A one-dimensional cluster A₂BC with contact forces

The real line holds two bosons A of mass 3, one particle B of mass 1 and one particle C of mass 5. H = Σpᵢ²/2mᵢ + Σgᵢⱼδ(xᵢ − xⱼ) over six pairs (ħ = 1), where g(AA) = −1, g(AB) = 0, g(AC) = −1 and g(BC) = −1. Is A₂BC stable, and where is the bottom E of its spectrum?

Decimal bounds, including those on the margin of stability, are rounded outwards (lower ones down, upper ones up). Percentages come from the printed bounds.

A pair of reduced mass μ has the cusp exp(−κ|x|), with κ = −μg: κ(AA) = 1 × 3/2 = 3/2, κ(AB) = 0 × 3/4 = 0, κ(AC) = 1 × 15/8 = 15/8 and κ(BC) = 1 × 5/6 = 5/6. So A₂ is bound at −½ × 3/2 × 1 = −3/4, AC is bound at −½ × 15/8 × 1 = −15/16 and BC is bound at −½ × 5/6 × 1 = −5/12.

Hall–Post: the internal kinetic energy is the sum of the pairs' relative ones with weights (mᵢ + mⱼ)/12, and each weight divides that pair's energy. That gives E ≥ −(3/4)/(1/2) − 2 × (15/16)/(2/3) − (5/12)/(1/2) = −247/48 ≥ −5.1459.

Barta: E is at least the least Hψ/ψ of any positive ψ. The product ψ of the six cusps cancels every δ, and decays in each gap at the rate a = Σκ of the pairs spanning it. With vᵢ = −∂ᵢ ln ψ/mᵢ, the six orderings up to reflection have
ordering | a | v | Hψ/ψ = −Σ½mv² | probability, rounded to sum to 1
AABC | 27/8, 15/4, 55/12 | −9/8, −1/8, −5/6, 11/12 | −243/128 − 3/128 − 25/72 − 605/288 = −839/192 | 0.0585
AACB | 27/8, 15/4, 5/6 | −9/8, −1/8, 7/12, 5/6 | −243/128 − 3/128 − 245/288 − 25/72 = −599/192 | 0.3214
ABAC | 27/8, 101/24, 55/12 | −9/8, −5/6, −1/8, 11/12 | −243/128 − 25/72 − 3/128 − 605/288 = −839/192 | 0.0521
ABCA | 27/8, 101/24, 27/8 | −9/8, −5/6, 1/6, 9/8 | −243/128 − 25/72 − 5/72 − 243/128 = −809/192 | 0.0707
ACAB | 27/8, 101/24, 5/6 | −9/8, −1/6, 9/8, 5/6 | −243/128 − 5/72 − 243/128 − 25/72 = −809/192 | 0.2864
BAAC | 5/6, 101/24, 55/12 | −5/6, −9/8, −1/8, 11/12 | −25/72 − 243/128 − 3/128 − 605/288 = −839/192 | 0.2109
The least value, in AABC, ABAC and BAAC, proves E ≥ −839/192 ≥ −4.3698. The probabilities go as 1/Πa, and averaging with their unrounded values gives E ≤ −2629/672 ≤ −3.9122.

The v need not be a gradient. Squaring ∂ᵢ + mᵢvᵢ proves E ≥ −max Σ½mv² whenever the separation speeds of two neighbours, before and after their exchange, add up to at least −2g: 2 for AA, 0 for AB, 2 for AC and 2 for BC. The optimum rounds to this, with v reversed and negated in mirror images.
ordering | v | Σ½mv²
AABC | −1.1, −0.1, −0.73, 0.86 | 3.94545
AACB | −1.22, −0.22, 0.66, 1.07 | 3.96665
ABAC | −1.06, −0.78, −0.15, 0.87 | 3.9156
ABCA | −1.05, −0.86, 0.14, 1.12 | 3.95415
ACAB | −1.15, −0.09, 1.03, 0.84 | 3.94815
BAAC | −0.8, −1.08, −0.08, 0.86 | 3.9282
In ACAB, for instance, AC has 1.06 + 0.94 = 2 with CAAB, CA has 1.12 + 0.88 = 2 with AACB and AB has −0.19 + 0.19 = 0 with ACBA. Hence E ≥ −3.96665.

For an upper bound, let the rate in a gap depend freely on the two groups that it separates: a = 3.4 for A–ABC, 0.91 for B–A₂C, 4.5 for C–A₂B, 4 for A₂–BC and 4.1 for AB–AC.
ordering | probability, rounded to sum to 1 | v | Σ½mv² | contacts Σga
AABC | 0.0600 | −17/15, −0.2, −0.5, 0.9 | 4.137 | −3.4 − 4.5 = −7.9
AACB | 0.2964 | −17/15, −0.2, 0.618, 0.91 | 3.356 | −3.4 − 4 − 0.91 = −8.31
ABAC | 0.0585 | −17/15, −0.7, −2/15, 0.9 | 4.223 | −4.5
ABCA | 0.0774 | −17/15, −0.7, 0.14, 17/15 | 4.147 | −4.1 − 3.4 = −7.5
ACAB | 0.2892 | −17/15, −0.14, 319/300, 0.91 | 4.086 | −3.4 − 4.1 = −7.5
BAAC | 0.2185 | −0.91, −319/300, −2/15, 0.9 | 4.162 | −4.1 − 4.5 = −8.6
The unrounded entries give E ≤ −3.9272, and sums of 3, 8 and 24 such functions, with identical particles told apart and then symmetrized, give −3.9307, −3.9351 and −3.9360 (0.80 s).

Against E ≤ −3.9360, relative gaps are 31% for Hall–Post, 11% for Barta and 0.27% for the unrounded v, whose bound is −3.9467 (60 ms). Uncertified, the optimum's multipliers (and the trial state) give probability 0.294 (0.289) to ACAB, 0.267 (0.284) to AACB and 0.236 (0.231) to BAAC, the trial state's three likeliest orderings, while ⟨δ⟩ is 2.15 (2.14) for AA, 0.67 (0.69) for AB, 2.43 (2.43) for AC and 0.88 (0.87) for BC.

The same bound on the fragments gives thresholds of at least −3.4995 for B + A₂C, at least −1.3729 for A + ABC, −7/6 for A₂ + BC, −15/16 for AB + AC and at least −0.7501 for C + A₂B. So A₂BC is stable, by at least 0.4365, or about 11% of |E|.